Ising model on the sodalite net, with J₁, J₂, J₃, J₄ and h

The infinite sodalite net has sites (2,1,0), (1,2,0), (2,0,1), (0,2,1), (1,0,2), (0,1,2), repeated with periods (2,2,2), (2,−2,2) and (−2,2,2), with metric R² = x² + y² + z². Each site has a spin σ = ±1, and H = Σ J σᵢσⱼ − Σ h σᵢ, counting each pair once, with couplings labelled by symmetry class.

class | R² | example | pairs per site
1 | 2 | (2,1,0) to (1,2,0) | 2
2 | 4 | (2,−1,0) to (2,1,0) | 1
3 | 6 | (1,2,0) to (2,0,1) | 4
4 | 8 | (2,1,0) to (0,1,2) | 2

Bound the ground-state energy per site, E₀, for (J₁, J₂, J₃, J₄, h) = (8, 3, 2, 1, 1), (4, 2, 1, 1, 18), (4, 1, 1, 2, 21), (12, 7, 8, 3, 53), (−10, −11, 3, 9, 2) and (−4, 1, 2, 2, 10).

With spatial averages M = ⟨σ⟩ and C = ⟨σᵢσⱼ⟩, the energy per site is E = 2J₁C₁ + J₂C₂ + 4J₃C₃ + 2J₄C₄ − hM. An inequality that holds in every state of a small cluster can be averaged over all the cluster's symmetry images. That makes it a linear constraint on these moments in any configuration, periodic or not. Below, a, b, c, … are the values on a cluster's sites, in order, and brackets give the classes of their pairs. Each step adds a constraint that the last optimum violates, and minimizes E again. The steps were picked from a wider search, with the final certificate known.

For (8, 3, 2, 1, 1), E = −M + 16C₁ + 3C₂ + 8C₃ + 2C₄. Term by term, E ≥ −30 at the moments (M, C₁, C₂, C₃, C₄) = (1, −1, −1, −1, −1).
On the pair a (2,1,0), b (0,1,2) [in class 4], L₁ = ⟨(1−a)(1−b)⟩ = 1 − 2M + C₄ ≥ 0. It was −2 at the last optimum; now linear programming gives E ≥ −29 at (0, −1, −1, −1, −1).
On the triangle a (2,1,0), b (1,2,0), c (2,0,1) [ab, ac in class 1; bc in 3], ⟨(a+b+c)²⟩ = 3 + 4C₁ + 2C₃ ≥ 1, as the sum is odd, so L₂ = 1 + 2C₁ + C₃ ≥ 0. It was −2; now E ≥ −13 at (0, −1, −1, 1, −1).
On (2,−1,0), (2,1,0), (2,0,1) [ac, bc in 1; ab in 2], (a+b+c)² ≥ 1 gives L₃ = 1 + 2C₁ + C₂ ≥ 0. It was −2, but (0, 0, −1, −1, −1) still reaches −13.
On (1,2,0), (2,0,1), (0,1,2) [all pairs in class 3], (a+b+c)² ≥ 1 gives L₄ = 1 + 3C₃ ≥ 0. It was −2; now E ≥ −11 at (0, −1/3, −1/3, −1/3, −1).
On (2,1,0), (2,0,1), (0,2,1) [ab in 1; ac in 3; bc in 4], (a+b+c)² ≥ 1 gives L₅ = 1 + C₁ + C₃ + C₄ ≥ 0. It was −2/3; now E ≥ −10 at (1/3, −1/3, −1/3, −1/3, −1/3).
On the square a (2,0,−1), b (2,−1,0), c (2,1,0), d (2,0,1) [ab, ac, bd, cd in 1; ad, bc in 2], ⟨(a+b+c+d−1)²⟩ = 5 − 8M + 8C₁ + 4C₂ ≥ 1, so L₆ = 1 − 2M + 2C₁ + C₂ ≥ 0. It was −2/3; now E ≥ −29/3 at (0, −1/3, −1/3, −1/3, −1/3).
On a (2,1,0), b (1,2,0), c (2,0,1), d (0,2,1), e (1,0,2) [ab, ac, bd, ce in 1; ad, ae, bc, de in 3; be, cd in 4], ⟨(a+b+c+d+e)²⟩ = 5 + 8C₁ + 8C₃ + 4C₄ ≥ 1, so L₇ = 1 + 2C₁ + 2C₃ + C₄ ≥ 0. It was −2/3; now E ≥ −25/3 at (0, −1/3, −1/3, −1/3, 1/3).
On a (2,0,−1), b (2,1,0), c (1,2,0), d (3,2,0), e (2,0,1) [ab, bc, bd, be in 1; ae, cd in 2; ac, ad, ce, de in 3], ⟨(a+b+c+d+e)²⟩ = 5 + 8C₁ + 4C₂ + 8C₃ ≥ 1, so L₈ = 1 + 2C₁ + C₂ + 2C₃ ≥ 0. It was −2/3; now E ≥ −8 at (0, −1/2, 0, 0, 0).
The certificate is E + 8 = 3L₂ + 2L₃ + (1/2)L₆ + 2L₇ + (1/2)L₈, in which no term is negative. From above, a search of periodic cells suggests σ = −1 only at (2,0,−1), (0,2,−1), (1,−2,0), (2,1,0), (−1,2,0), (2,3,0), (0,−2,1), (−2,0,1), (1,0,2), (3,0,2), (0,1,2), (0,3,2), with periods (4,4,0), (4,0,4), (0,4,4) (24-site cell). Per cell 36 of 48, 12 of 24, 48 of 96 and 24 of 48 pairs are antiparallel, which matches the optimum, so E₀ = −8.
Relative to the ordering energy (a uniformly random configuration’s energy minus this one’s), 8, the gap went 275%, 263%, 63%, 63%, 38%, 25%, 21%, 4.2%, 0, and dropping one constraint reopens it to 38% (L₂), 50% (L₃), 6.3% (L₆), 13% (L₇) or 4.2% (L₈). For general couplings the multipliers are J₁ − J₂ − 2J₄ on L₂, (J₁ + J₂ − 4J₃ + 2J₄ − h)/2 on L₃, h/2 on L₆, 2J₄ on L₇ and (J₂ + 4J₃ − J₁ − 2J₄)/2 on L₈. Varying h alone, the proof holds for 0 ≤ h ≤ 5.

For (4, 2, 1, 1, 18), E = −18M + 8C₁ + 2C₂ + 4C₃ + 2C₄. With L₁ to L₈, E ≥ −46/3 at (1, 0, 1, −1/3, 1).
On (2,1,0), (1,2,0) [in class 1], L₉ = ⟨(1−a)(1−b)⟩ = 1 − 2M + C₁ ≥ 0. It was −1; now E ≥ −34/3 at (1, 1, −1, −1/3, 1).
On (2,−1,0), (2,1,0) [in class 2], L₁₀ = ⟨(1−a)(1−b)⟩ = 1 − 2M + C₂ ≥ 0. It was −2; now E ≥ −31/3 at (1/2, 0, 0, −1/3, 0).
On (1,2,0), (2,0,1) [in class 3], L₁₁ = ⟨(1−a)(1−b)⟩ = 1 − 2M + C₃ ≥ 0. It was −1/3; now E ≥ −48/5 at (2/5, −1/5, 1/5, −1/5, −1/5).
On the tetrahedron a (2,0,−1), b (2,1,0), c (1,2,0), d (2,0,1) [ab, bc, bd in 1; ad in 2; ac, cd in 3], ⟨(a+b+c+d−1)²⟩ = 5 − 8M + 6C₁ + 2C₂ + 4C₃ ≥ 1, so L₁₂ = 2 − 4M + 3C₁ + C₂ + 2C₃ ≥ 0. It was −2/5; now E ≥ −9 at (1/2, 0, 0, 0, 0).
On the regular hexagon a (2,1,0), b (1,2,0), c (2,0,1), d (0,2,1), e (1,0,2), f (0,1,2) [ab, ac, bd, ce, df, ef in 1; ad, ae, bc, bf, cf, de in 3; af, be, cd in 4], ⟨(a+b+c+d+e+f−3)²⟩ = 15 − 36M + 12C₁ + 12C₃ + 6C₄ ≥ 1, so L₁₃ = 7 − 18M + 6C₁ + 6C₃ + 3C₄ ≥ 0. It was −2; now E ≥ −23/3 at (1/2, 0, 0, 0, 2/3).
The certificate is E + 23/3 = (3/2)L₆ + L₉ + (1/2)L₁₀ + (2/3)L₁₃. Take σ = −1 only at (2,0,−1), (1,2,0), (0,1,2), with periods (2,2,2), (2,−2,2), (4,0,−4) (12-site cell). Per cell 12 of 24, 6 of 12, 16 of 48 and 12 of 24 pairs are antiparallel, and the moments are (1/2, 0, 0, 1/3, 0), so E₀ = −23/3.
Relative to the ordering energy, 23/3, the gap went 100%, 48%, 35%, 25%, 17%, 0, and dropping one constraint reopens it to 13% (L₆), 10% (L₉), 4.3% (L₁₀) or 17% (L₁₃). The simpler choice of σ = −1 only where x + z ≡ 1 mod 4 (6-site cell) has moments (1/3, 0, −1/3, 0, −1/3), so the certificate's nonzero term is L₉ = 1/3, and it lies 1/3 above the lower bound.

For (4, 1, 1, 2, 21), E = −21M + 8C₁ + C₂ + 4C₃ + 4C₄. With L₁ to L₁₃, E ≥ −85/9 at (2/9, −5/9, 5/9, 1/3, −5/9).
On the rectangle a (2,1,0), b (2,0,1), c (0,2,1), d (0,1,2) [ab, cd in 1; ac, bd in 3; ad, bc in 4], ⟨(a+b+c+d−1)²⟩ = 5 − 8M + 4C₁ + 4C₃ + 4C₄ ≥ 1, so L₁₄ = 1 − 2M + C₁ + C₃ + C₄ ≥ 0. It was −2/9; now E ≥ −28/3 at (1/3, −1/3, 1/3, 1/3, −1/3).
The certificate is E + 28/3 = (7/4)L₁ + L₆ + 2L₉ + (7/12)L₁₃ + (1/2)L₁₄. Take σ = −1 only at (1,0,−2), (−1,2,0), (3,2,0), (2,0,1), (0,−1,2), (0,1,2), (2,0,3), with periods (4,4,0), (4,0,4), (0,4,4) (24-site cell). Per cell 28 of 48, 10 of 24, 32 of 96 and 28 of 48 pairs are antiparallel, and the moments are (5/12, −1/6, 1/6, 1/3, −1/6), so −28/3 ≤ E₀ ≤ −37/4. The gap, (1/2)·(1/6) = 1/12, comes from L₁₄ = 1/6. The search did not close it.
Relative to the ordering energy, 37/4, the gap went 2.1%, 0.90%, and dropping one constraint widens it to 19% (L₁), 8.1% (L₆), 12% (L₉), 14% (L₁₃) or 2.1% (L₁₄). The simpler choice of σ = −1 only at (2,0,−1), (1,2,0), (0,1,2), with periods (2,2,2), (2,−2,2), (4,0,−4) (12-site cell) has moments (1/2, 0, 0, 1/3, 0), so the certificate's nonzero term is L₁₄ = 1/3, and it lies (1/2)·(1/3) = 1/6 above the lower bound.

For (12, 7, 8, 3, 53), E = −53M + 24C₁ + 7C₂ + 32C₃ + 6C₄. With L₁ to L₁₄, E ≥ −83/3 at (4/15, 1/15, −7/15, −1/3, −1/5).
On the tetrahedron a (2,0,−1), b (1,2,0), c (3,2,0), d (2,0,1) [ad, bc in 2; ab, ac, bd, cd in 3], ⟨(a+b+c+d−1)²⟩ = 5 − 8M + 4C₂ + 8C₃ ≥ 1, so L₁₅ = 1 − 2M + C₂ + 2C₃ ≥ 0. It was −2/3; now E ≥ −233/9 at (2/9, −5/27, 1/9, −1/3, 1/27).
On the sites of L₈, ⟨(a+b+c+d+e−2)²⟩ = 9 − 20M + 8C₁ + 4C₂ + 8C₃ ≥ 1, so L₁₆ = 2 − 5M + 2C₁ + C₂ + 2C₃ ≥ 0. It was −1/27; now E ≥ −77/3 at (2/9, −1/6, 1/9, −1/3, 0).
On the sites of L₁₃, ⟨(a+b+c+d+e+f−1)²⟩ = 7 − 12M + 12C₁ + 12C₃ + 6C₄ ≥ 1, so L₁₇ = 1 − 2M + 2C₁ + 2C₃ + C₄ ≥ 0. It was −4/9; now E ≥ −24 at (1/3, 0, 1/3, −1/3, 1/3).
The certificate is E + 24 = (1/2)L₄ + (9/2)L₁₁ + L₁₅ + 6L₁₆ + 6L₁₇. Take σ = −1 only where 3x + z ≡ 1, 3 mod 8 (12-site cell). Per cell 12 of 24, 4 of 12, 32 of 48 and 8 of 24 pairs are antiparallel, which matches the optimum, so E₀ = −24.
Relative to the ordering energy, 24, the gap went 15%, 7.9%, 6.9%, 0, and dropping one constraint reopens it to 1.7% (L₄), 2.8% (L₁₅), 5.6% (L₁₆) or 6.9% (L₁₇). Dropping just L₁₁ costs nothing. As C₁ = (1/4)L₄ − (3/4)L₁₁ − (1/2)L₁₅ + (1/2)L₁₆, any configuration within ε of E₀ has −(1/2)ε ≤ C₁ ≤ (1/2)ε.

For (−10, −11, 3, 9, 2), E = −2M − 20C₁ − 11C₂ + 12C₃ + 18C₄. With L₁ to L₁₇, E ≥ −53 at (0, 1, 1, −1/3, −1).
On the sites of L₂, (b+c−a)² ≥ 1 gives L₁₈ = 1 − 2C₁ + C₃ ≥ 0. It was −4/3; now E ≥ −119/3 at (0, 1/3, 1, −1/3, −1).
The certificate is E + 119/3 = L₁ + (2/3)L₄ + 10L₁₈ + 11(1 − C₂) + 17(1 + C₄). Take σ = −1 only at (1,2,0), (3,2,0), (0,2,1), (0,1,2), (0,3,2), (0,2,3), with periods (4,0,0), (0,4,0), (0,0,4) (12-site cell). Per cell 8 of 24, 0 of 12, 32 of 48 and 24 of 24 pairs are antiparallel, which matches the optimum, so E₀ = −119/3.
Relative to the ordering energy, 119/3, the gap went 34%, 0, and dropping one constraint reopens it to 34% (L₁₈). Dropping just L₁ or L₄ costs nothing. For general couplings the multipliers are h/2 on L₁, (J₁ + 4J₃)/3 on L₄, −J₁ on L₁₈, −J₂ on (1 − C₂) and (4J₄ − h)/2 on (1 + C₄). Varying h alone, the proof holds for 0 ≤ h ≤ 36. Above 36 the structure is beaten by σ = −1 only where x ≡ 0 mod 4 (12-site cell), with moments (1/3, 1/3, 1, −1/3, −1/3).

For (−4, 1, 2, 2, 10), E = −10M − 8C₁ + C₂ + 8C₃ + 4C₄. With L₁ to L₁₈, E ≥ −29/3 at (1/3, 1/3, 1/3, −1/3, −1/3).
On a (−2,1,0), b (2,1,0), c (−1,2,0), d (1,2,0), e (0,−2,1), f (−2,0,1), g (2,0,1), k (0,2,1), l (−1,0,2), m (1,0,2), o (0,1,2), add these lines, whose means follow the arrows:
  −(a + b) − 2(c + d + e + l + m + o) − 3(f + g) − 4k → −24M
  −(ac + af + bd + bg + ck + dk) → −6C₁
  2(cd + lm) → 4C₂
  2(ak + bk + cf + co + dg + do + kl + km) + al + bm + fo + go → 20C₃
  2(ef + eg) + fk + gk → 6C₄
  am + bl − (ae + be) → 0, in a further class 7, with R² = 14
Over 2¹¹ states the least sum is −16, so L₁₉ = 8 − 12M − 3C₁ + 2C₂ + 10C₃ + 3C₄ ≥ 0. It was −2/3, but (0, 1/3, −1/3, −1/3, −1) still reaches −29/3.
On a (1,0,−2), b (3,0,−2), c (2,0,−1), d (0,2,−1), e (4,2,−1), f (2,−1,0), g (2,1,0), k (1,2,0), l (3,2,0), m (2,3,0), o (2,0,1), p (0,2,1), r (4,2,1), s (1,0,2), t (3,0,2), add:
  −(a + b + d + e + f + m + p + r + s + t) → −10M
  −(ac + bc + cf + dk + el + fo + km + kp + lm + lr + os + ot) − 2(cg + gk + gl + go) → −20C₁
  ab + co + dp + er + fg + gm + kl + st → 8C₂
  ad + af + ag + be + bf + bg + ck + cl + dg + dm + eg + em + fs + ft + gp + gr + gs + gt + ko + lo + mp + mr + ps + rt → 24C₃
Over 2¹⁵ states the least sum is −14, so L₂₀ = 7 − 5M − 10C₁ + 4C₂ + 12C₃ ≥ 0. It was −5/3; now E ≥ −66/7 at (5/21, 1/3, 8/21, −1/3, −11/21).
The certificate is E + 66/7 = (47/14)L₁ + (11/28)L₄ + (83/28)L₁₈ + (3/14)L₁₉ + (1/7)L₂₀. Take σ = −1 only at (1,0,−2), (0,1,−2), (0,3,−2), (0,2,1), (3,0,2), (0,1,2), (0,3,2), (0,2,3), with periods (0,4,0), (4,0,4), (4,0,−4) (24-site cell). Per cell 16 of 48, 4 of 24, 64 of 96 and 32 of 48 pairs are antiparallel, and the moments are (1/3, 1/3, 2/3, −1/3, −1/3), so −66/7 ≤ E₀ ≤ −28/3. The gap, (1/7)·(2/3) = 2/21, comes from L₂₀ = 2/3. The search did not close it.
Relative to the ordering energy, 28/3, the gap went 3.6%, 3.6%, 1.0%, and dropping one constraint widens it to 30% (L₁), 25% (L₁₈), 1.8% (L₁₉) or 3.6% (L₂₀). Dropping just L₄ costs nothing. The simpler choice of σ = −1 only where x ≡ 0 mod 4 (12-site cell) has moments (1/3, 1/3, 1, −1/3, −1/3), so the certificate's nonzero terms are L₁₉ = 2/3 and L₂₀ = 2, and it lies (3/14)·(2/3) + (1/7)·2 = 3/7 above the lower bound.

The searches whose results were kept took 2 s.